Exact dimer ground states of a spin-(½, ½, 1) chain with one dimer and a lone spin per cell

Each cell n ∈ ℤ has spins aₙ, bₙ and cₙ of lengths ½, ½ and 1 (ħ = 1), in that order. With Tₙ = aₙ + bₙ,

H = D + λV, D = Σₙ 0.5 Tₙ², V = Σₙ [aₙ·Tₙ₊₁ + cₙ·Tₙ₊₁ + 2 aₙ₊₁·Tₙ].

Singlets on these dimers have energy 0. Bracket the range −λ₋ ≤ λ ≤ λ₊ in which no state is lower.

Bounds are rounded outwards (lower ones down, upper ones up), but values after ≈ are rounded to the nearest. Percentages come from the printed bounds.

If C is a spin, or a sum of spins, outside a dimer of total spin T, and has length at most ℓ, then −r T²/2 ≤ C·T ≤ ℓ T²/2, with r = 1 for ℓ = ½ and ℓ + 1 otherwise, the triplet being the worst case. H ≥ 0 as long as each dimer's term in D pays for its terms in λV.

For λ > 0, the terms of V, grouped by dimer, obey (aₙ₋₁ + cₙ₋₁ + aₙ₊₁)·Tₙ + aₙ₊₁·Tₙ ≥ −(3 + 1) Tₙ²/2, so λ₊ ≥ 1/4. H is also the sum of the translates of

0.04 T₁² + 0.46 T₂² + λ[a₁·T₂ + c₁·T₂ + 0.34 a₂·T₁ + 1.66 a₃·T₂],

which on a₁…a₃ first turns negative at |λ| = 0.2604 for total spin ½, 0.2604 for 3/2, 0.2613 for 5/2 and 0.6507 for 7/2 (and no sooner for any other), so λ₊ ≥ 0.26.

Any state with ⟨λV⟩ < 0 wins once |λ| > ⟨D⟩/|⟨V⟩|. Trial states that gained little or nothing are left out. As a product state that repeats every two cells, couple c₁ + a₃ (spin 3/2) with b₂ to total spin 1, pointing up, so that ⟨c₁·b₂⟩ = −5/6, ⟨b₂·a₃⟩ = −5/12, ⟨cᶻ₁⟩ = 5/6, ⟨aᶻ₃⟩ = 5/12 and ⟨bᶻ₂⟩ = −1/4; likewise c₂ + a₄ with b₃, pointing down. Per cell this has ⟨D⟩ = 41/48 and ⟨V⟩ = −95/36, so λ₊ ≤ 123/380 ≈ 0.3237. The best state of a finite run, with singlets and unpolarized lone spins elsewhere, gives λ₊ ≤ 0.3084 on c₁…b₄ (total spin 1) and 0.3020 on a₁…b₄ (1). Matrix-product states of bond dimension χ give λ₊ ≤ 0.9035/3.1354 ≤ 0.2882 (χ = 4), 0.8083/2.8620 ≤ 0.2825 (χ = 8) and 0.7877/2.7967 ≤ 0.2817 (χ = 16). The shares printed above for a₁…a₃ are rounded, so its optimized bound below is higher. Sharing each term among its copies in a cluster, equally or optimally, gives these lower bounds on λ₊:

best cluster tried of each length | equal shares | optimized | short of 0.2817 by | time
a₁…b₂ | 0.211 | 0.225 | 20% | 0.03 s
c₁…b₃ | 0.224 | 0.2279 | 19% | 0.04 s
a₁…a₃ | 0.186 | 0.2609 | 7.4% | 0.04 s
a₁…b₃ | 0.2169 | 0.263 | 6.6% | 0.08 s
c₁…b₄ | 0.240 | 0.2639 | 6.3% | 0.3 s
a₁…a₄ | 0.215 | 0.266 | 5.6% | 1 s
a₁…b₄ | 0.226 | 0.268 | 4.9% | 7 s

So 0.268 ≤ λ₊ ≤ 0.2817. The lower bound comes from the row a₁…b₄, and the upper from the state with χ = 16, by separate certificates that are not printed.

For λ < 0, the terms of −V, grouped by dimer, obey −(aₙ₋₁ + cₙ₋₁ + aₙ₊₁)·Tₙ − aₙ₊₁·Tₙ ≥ −(2 + 1/2) Tₙ²/2, so λ₋ ≥ 2/5.

As a product state that repeats every cell, point a₁, b₁, c₁ up. Per cell this has ⟨D⟩ = 1 and ⟨V⟩ = 5/2, so λ₋ ≤ 2/5. So λ₋ = 2/5 exactly.